14 free fermions in a polyomino of 16 squares

· · A B ·
· C D E ·
F G H I J
K L M N O
P · · · ·

A to P are unit squares. Spinless fermions fill the lowest 14 levels λₙ of the continuum −∇² in their union, which has hard walls. Bound each level and the total energy. Which particle numbers close a shell?

Bounds, including those on the gaps between levels, are rounded outwards (lower ones down, upper ones up). Gaps and percentages come from the printed bounds.

With area 16, the Li–Yau bound on the sum is 2π×14²/16 ≥ 76.96. Cutting the region into rectangles, and freeing each side that isn't entirely wall, lowers every level. A rectangle's levels are π² times the sum of (half-waves/length)² along x and y:

piece | size | hard on | levels/π²
AB | 2×1 | left, right, top | (1/2)² + (1/2)² = 1/2; too high: 1 + (1/2)² = 5/4
CDE | 3×1 | left, right | (1/3)² + 0 = 1/9; (2/3)² + 0 = 4/9; 1 + 0 = 1; (1/3)² + 1 = 10/9; too high: (2/3)² + 1 = 13/9
FK | 1×2 | left, top | (1/2)² + (1/4)² = 5/16; (1/2)² + (3/4)² = 13/16; too high: (1/2)² + (5/4)² = 29/16
GHIJLMNO | 4×2 | right, bottom | (1/8)² + (1/4)² = 5/64; (3/8)² + (1/4)² = 13/64; (5/8)² + (1/4)² = 29/64; (1/8)² + (3/4)² = 37/64; (3/8)² + (3/4)² = 45/64; (7/8)² + (1/4)² = 53/64; (5/8)² + (3/4)² = 61/64; too high: (7/8)² + (3/4)² = 85/64
P | 1×1 | left, right, bottom | too high: 1 + (1/2)² = 5/4

Hard partitions raise every level:

piece | size | levels/π²
ABDE | 2×2 | (1/2)² + (1/2)² = 1/2; (1/2)² + 1 = 5/4; 1 + (1/2)² = 5/4; 1 + 1 = 2; too high: (1/2)² + (3/2)² = 5/2
C, P | 1×1 | 1 + 1 = 2; too high: 1 + 2² = 5
FGHIJKLMNO | 5×2 | (1/5)² + (1/2)² = 29/100; (2/5)² + (1/2)² = 41/100; (3/5)² + (1/2)² = 61/100; (4/5)² + (1/2)² = 89/100; (1/5)² + 1 = 26/25; (2/5)² + 1 = 29/25; 1 + (1/2)² = 5/4; (3/5)² + 1 = 34/25; (4/5)² + 1 = 41/25; (6/5)² + (1/2)² = 169/100; 1 + 1 = 2; too high: (7/5)² + (1/2)² = 221/100

Crouzeix–Raviart levels μₙ on triangles of diameter at most h give 1/λₙ ≤ 1/μₙ + (0.1893h)² (Liu). This proves λ₁₈ ≥ 19, which lets the Lehmann–Goerisch method turn 17 piecewise polynomial Ritz functions into lower bounds. Level by level, there are four lower bounds and two upper ones:

n | ≥ cut | ≥ enclosing 5×5 box | ≥ Liu | ≥ Lehmann | ≤ Ritz | ≤ partitioned
1 | 0.77 | 0.78 | 1.61 | 1.62193 | 1.62195 | 2.87
2 | 1.09 | 1.97 | 3.36 | 3.38688 | 3.38690 | 4.05
3 | 2.00 | 1.97 | 3.80 | 3.82767 | 3.82768 | 4.94
4 | 3.08 | 3.15 | 5.46 | 5.50406 | 5.50408 | 6.03
5 | 4.38 | 3.94 | 6.38 | 6.43603 | 6.43605 | 8.79
6 | 4.47 | 3.94 | 7.26 | 7.32174 | 7.32176 | 10.27
7 | 4.93 | 5.13 | 8.79 | 8.89120 | 8.89124 | 11.45
8 | 5.70 | 5.13 | 9.54 | 9.66427 | 9.66432 | 12.34
9 | 6.93 | 6.71 | 11.01 | 11.12771 | 11.12777 | 12.34
10 | 8.01 | 6.71 | 11.34 | 11.48433 | 11.48440 | 12.34
11 | 8.17 | 7.10 | 11.70 | 11.84702 | 11.84710 | 13.43
12 | 9.40 | 7.89 | 12.51 | 12.67264 | 12.67273 | 16.19
13 | 9.86 | 7.89 | 14.09 | 14.28501 | 14.28512 | 16.68
14 | 10.96 | 9.86 | 15.10 | 15.33629 | 15.33651 | 19.74

Below, bracketing sums the cut and partitioned columns, and the finer Liu row and the last row sum theirs. The other rows are separate runs. Rows with a polynomial degree use Lehmann–Goerisch and Ritz, on meshes that are plain or graded towards the re-entrant corners. Liu's totals are compared with the last upper bound.

method | size | total ≥ | total ≤ | gap/upper | time
bracketing | 5 and 4 pieces | 79 | 152 | 48% | –
Liu, h = 0.50 | 364 edges | 105.8 | – | 14% | 40 ms
Liu, h = 0.13 | 6064 edges | 121.9 | – | 1.2% | 0.7 s
degree 2 | 109 functions | 95 | 128 | 26% | 10 ms
degree 3 | 259 functions | 122.2 | 124.0 | 1.5% | 20 ms
degree 3, graded | 667 functions | 122.99 | 123.61 | 0.50% | 60 ms
degree 5, graded | 3071 functions | 123.40678 | 123.40761 | 0.00067% | 0.3 s

With λ₁₅ ≥ 16.26527, the lower bounds' mean spacing is 1.05. The widest proved gaps follow one particle (at least 1.76, or 1.7 spacings), three particles (at least 1.67, or 1.6 spacings) and twelve particles (at least 1.61, or 1.5 spacings). Even the narrowest, after nine particles, is at least 0.35, so all 14 levels are simple.